A sum of squares for a Heisenberg magnet on a graph of six sites and ten bonds

Site i has spin sᵢ and spin vector Sᵢ (ħ = 1). Enclose the lowest eigenvalue E₀ of
  (a) H = 2S₁·S₂ + S₁·S₃ + 2S₂·S₃ + S₂·S₄ + S₂·S₅ + S₃·S₄ + 2S₃·S₅ + S₃·S₆ + S₄·S₅ + 2S₅·S₆, with all spins 1/2
  (b) H = 2S₁·S₂ + S₁·S₃ + 2S₂·S₃ + 2S₂·S₄ + S₂·S₅ + S₃·S₄ + 2S₃·S₅ + S₃·S₆ + 2S₄·S₅ + 2S₅·S₆, with all spins 1/2

Bounds are rounded outwards (lower ones down, upper ones up). Percentages come from the rounded numbers as printed.

(a) The aim is to write the energy as a constant plus squares A†A, whose means cannot be negative. Write [i j] for 4Sᵢ·Sⱼ. For spins ½, [i j]² = 3 − 2[i j] and [i j][j k] + [j k][i j] = 2[i k]. H is unchanged by the site permutation (1 6)(2 5). Average the ground state over the group that this generates, and write ≃ between operators that then have equal means. Let K = 4H ≃ 4[1 2] + 2[1 3] + 4[2 3] + 2[2 4] + [2 5] + [3 4], and take
  A₁ = 4 − [2 6] − 2[3 6] − 2[4 6] + [5 6]
    A₁² = 46 − 10[2 6] − 24[3 6] − 24[4 6] + 6[5 6] + 4[2 3] + 4[2 4] − 2[2 5] + 8[3 4] − 4[3 5] − 4[4 5] ≃ 46 − 10[1 5] − 24[1 3] − 24[1 4] + 6[1 2] − 2[2 5] + 8[3 4]
  A₂ = 3 + [1 2] + [1 3] + [2 3]
    A₂² = 18 + 6[1 2] + 6[1 3] + 6[2 3]
  A₃ = 7 + [2 5] + 2[3 5] + 2[4 5] + 2[5 6]
    A₃² = 88 + 12[2 5] + 20[3 5] + 20[4 5] + 20[5 6] + 4[2 3] + 4[2 4] + 4[2 6] + 8[3 4] + 8[3 6] + 8[4 6] ≃ 88 + 12[2 5] + 24[2 3] + 24[2 4] + 20[1 2] + 4[1 5] + 8[3 4] + 8[1 3] + 8[1 4]
Let W = A₁² + 12A₂² + 3A₃², and compare it with the energy term by term:
operator | coefficient in W | in 36K
[1 2] | 6 + 12·6 + 3·20 = 138 | 144
[1 3] | −24 + 12·6 + 3·8 = 72 | 72
[2 3] | 12·6 + 3·24 = 144 | 144
[2 4] | 3·24 = 72 | 72
[2 5] | −2 + 3·12 = 34 | 36
[3 4] | 8 + 3·8 = 32 | 36
[1 5] | −10 + 3·4 = 2 | 0
[1 4] | −24 + 3·8 = 0 | 0
1 | 46 + 12·18 + 3·88 = 526 | 0
So 36K ≃ W − 526 + 6[1 2] + 2[2 5] + 4[3 4] − 2[1 5]. As ⟨W⟩ ≥ 0 and each bracket is −3 or 1, 4E₀ ≥ (−526 − 18 − 6 − 12 − 2)/36 = −47/3 ≥ −15.6667.

For an upper bound, take 5a − b, where a = (1,2)(3,4)(5,6), b = (1,6)(2,5)(3,4) are products of singlets (↑↓ − ↓↑)/√2. Between two of them, Sᵢ·Sⱼ is −3/4 or 3/4 times the overlap if their bonds link i to j in an odd or even number of steps, and otherwise 0. So
  ⟨a|H|a⟩ = (3/4)(−2 − 1 − 2) = −15/4
  ⟨a|b⟩ = −1/2, ⟨a|H|b⟩ = (−3/8)(−2 − 1 − 1 − 2) = 9/4
  ⟨b|H|b⟩ = (3/4)(−1 − 1) = −3/2
and ⟨H⟩ = [25·(−15/4) − 10·(9/4) − 3/2]/[25 − 10·(−1/2) + 1] = −471/124 ≤ −3.7983.

Hence −3.9167 ≤ E₀ ≤ −3.7983, a gap of 3.1% of the trial energy's depth below the spectrum's mean (at 0). Numerically (uncertified) E₀ ≈ −3.8028, so the lower bound has 96% of the slack.

(b) Average as before. Let K = 4H ≃ 4[1 2] + 2[1 3] + 4[2 3] + 4[2 4] + [2 5] + [3 4], and take
  A₁ = 3 + [2 4] − 2[2 6] − 2[4 6]
    A₁² = 36 + 12[2 4] − 24[2 6] − 24[4 6] ≃ 36 + 12[2 4] − 24[1 5] − 24[1 4]
  A₂ = 3 + [1 2] + [1 3] + [2 3]
    A₂² = 18 + 6[1 2] + 6[1 3] + 6[2 3]
  A₃ = 12 + [1 5] + [2 5] + 3[3 5] + 3[4 5] + 3[5 6]
    A₃² = 231 + 22[1 5] + 22[2 5] + 54[3 5] + 54[4 5] + 54[5 6] + 2[1 2] + 6[1 3] + 6[1 4] + 6[1 6] + 6[2 3] + 6[2 4] + 6[2 6] + 18[3 4] + 18[3 6] + 18[4 6] ≃ 231 + 28[1 5] + 22[2 5] + 60[2 3] + 60[2 4] + 56[1 2] + 24[1 3] + 24[1 4] + 6[1 6] + 18[3 4]
Let W = A₁² + 2A₂² + A₃²:
operator | in W | in 18K
[1 2] | 2·6 + 56 = 68 | 72
[1 3] | 2·6 + 24 = 36 | 36
[2 3] | 2·6 + 60 = 72 | 72
[2 4] | 12 + 60 = 72 | 72
[2 5] | 22 | 18
[3 4] | 18 | 18
[1 5] | −24 + 28 = 4 | 0
[1 4] | −24 + 24 = 0 | 0
[1 6] | 6 | 0
1 | 36 + 2·18 + 231 = 303 | 0
So 18K ≃ W − 303 + 4[1 2] − 4[2 5] − 4[1 5] − 6[1 6]. Thus 4E₀ ≥ (−303 − 12 − 4 − 4 − 6)/18 = −329/18 ≥ −18.2778.

For an upper bound, take a − b + c, where a = (1,2)(3,4)(5,6), b = (1,2)(3,6)(4,5), c = (1,3)(2,4)(5,6). So
  ⟨a|H|a⟩ = (3/4)(−2 − 1 − 2) = −15/4
  ⟨a|b⟩ = −1/2, ⟨a|H|b⟩ = (−3/8)(−2 − 1 + 2 − 1 − 2 − 2) = 9/4
  ⟨a|c⟩ = 1/2, ⟨a|H|c⟩ = (3/8)(−2 − 1 + 2 − 2 − 1 − 2) = −9/4
  ⟨b|H|b⟩ = (3/4)(−2 − 1 − 2) = −15/4
  ⟨b|c⟩ = −1/4, ⟨b|H|c⟩ = (−3/16)(−2 − 1 + 2 − 2 + 1 − 1 + 2 − 1 − 2 − 2) = 9/8
  ⟨c|H|c⟩ = (3/4)(−1 − 2 − 2) = −15/4
and ⟨H⟩ = [−15/4 − 2·(9/4) + 2·(−9/4) − 15/4 − 2·(9/8) − 15/4]/[1 − 2·(−1/2) + 2·(1/2) + 1 − 2·(−1/4) + 1] = −45/11 ≤ −4.0909.

Hence −4.5695 ≤ E₀ ≤ −4.0909, a gap of 12% of the trial energy's depth below the spectrum's mean (at 0). Numerically E₀ ≈ −4.1045, so the lower bound has 97% of the slack.